The hyperfine ground state of a trapped electron with 66 nuclei

A spin 1/2, S₁, has H = Σ A S₁·I (model values, MHz) with 6 × ³⁵Cl (I = 3/2, A = 60), 12 × ²³Na (I = 3/2, A = 50), 24 × ³⁵Cl (I = 3/2, A = 2) and 24 × ³⁵Cl (I = 3/2, A = 1). Bound the lowest energy E₀.

Bounds are rounded outwards (lower ones down, upper ones up), term by term in the sums for δ. Errors come from the printed bounds.

E₀ is at least the sum of the minima of H's parts, and for spins a ≤ b a dot product lies between −a(b+1) and ab. Nucleus by nucleus, E₀ ≥ −6×60×(1/2)×(3/2 + 1) − 12×50×(1/2)×(3/2 + 1) − 24×2×(1/2)×(3/2 + 1) − 24×1×(1/2)×(3/2 + 1) = −1290.

Call the groups' total spins S₂ to S₅. A star of bonds has no sign problem, so by Perron–Frobenius the ground state has each at its largest size, K = 6×3/2 = 9 for S₂, 12×3/2 = 18 for S₃, 24×3/2 = 36 for S₄ and 24×3/2 = 36 for S₅. Lieb–Mattis gives its total spin, S = |9 + 18 + 36 + 36 − 1/2| = 197/2. The collinear state gives E₀ ≤ −(1/2)×(60×9 + 50×18 + 2×36 + 1×36) = −774, and group by group E₀ ≥ −60×(1/2)×(9 + 1) − 50×(1/2)×(18 + 1) − 2×(1/2)×(36 + 1) − 1×(1/2)×(36 + 1) = −830.5.

Slice the couplings into nested layers, each with one coupling to a sum of spins S(…):
  10 S₁·S₂ ≥ −10×(1/2)×(9 + 1) = −50
  48 S₁·S(2,3) ≥ −48×(1/2)×(27 + 1) = −672
  S₁·S(2,3,4) ≥ −1×(1/2)×(63 + 1) = −32
  S₁·S(2,3,4,5) ≥ −1×(1/2)×(99 + 1) = −50
So E₀ ≥ −804.

For spin 1/2 and A > 0 the ground state has every group up and the central spin down, mixed with single flip-flops. Its energy is −ΣAK/2 − δ, where the secular equation reads δ = Σ A²K/(2ΣAK + 2δ − A). Here 2ΣAK = 3096 and A²K = 60²×9 = 32400, 50²×18 = 45000, 2²×36 = 144, 1²×36 = 36. The right side falls with δ, so upper and lower bounds alternate, starting from half the largest A:
  δ ≤ 30 gives δ ≥ 32400/3096 + 45000/3106 + 144/3154 + 36/3155 ≥ 10.46 + 14.48 + 0.04 + 0.01 = 24.99
  δ ≥ 24.99 gives δ ≤ 32400/3085.98 + 45000/3095.98 + 144/3143.98 + 36/3144.98 ≤ 10.5 + 14.54 + 0.05 + 0.02 = 25.11
So E₀ ≥ −(3096/4 + 25.11) = −799.11, and E₀ ≤ −798.99.

From above, couple spins of sizes a and b to c (a ⊗ b → c), step by step. In a coupled state Sᵢ acts as gᵢS(X) (projection theorem), with g = 1 at first. Joining X to Y adds the energy G times the product S(X)·S(Y), where G = Σ A gᵢgⱼ over the bonds between them:
  Align S(2,3) to 27: g = 1/3 for spin 9 and 2/3 for spin 18.
  Align S(4,5) to 72: g = 1/2.
  S₁ with S(2,3), 1/2 ⊗ 27 → 53/2: product (728.75 − 0.75 − 756)/2 = −14, G = 60×(1/3) + 50×(2/3) = 160/3, energy −2240/3; g scales by (0.75 − 14)/728.75 = −1/55 and 56/55.
  S(1,2,3) with S(4,5), 53/2 ⊗ 72 → 197/2: product (9800.75 − 728.75 − 5256)/2 = 1908, G = 2×(−1/55)×(1/2) + 1×(−1/55)×(1/2) = −3/110, energy −2862/55.
So E₀ ≤ −2240/3 − 2862/55 < −798.70, with S = 197/2.

Diagonalizing 5 states certifies −799.090 ≤ E₀ ≤ −799.089 MHz. Measured from the upper end, and relative to the 25.089 that it gains below the collinear state, the errors are 1957% for nuclei, 125% for groups, 20% for layers, 0.084% for δ's lower bound on E₀ and 1.6% for the coupled state. At total Sᶻ = 197/2, ⟨Sᶻ⟩ ≈ −0.484 for S₁, 8.993 for S₂, 17.991 for S₃, 36.000 for S₄ and 36.000 for S₅.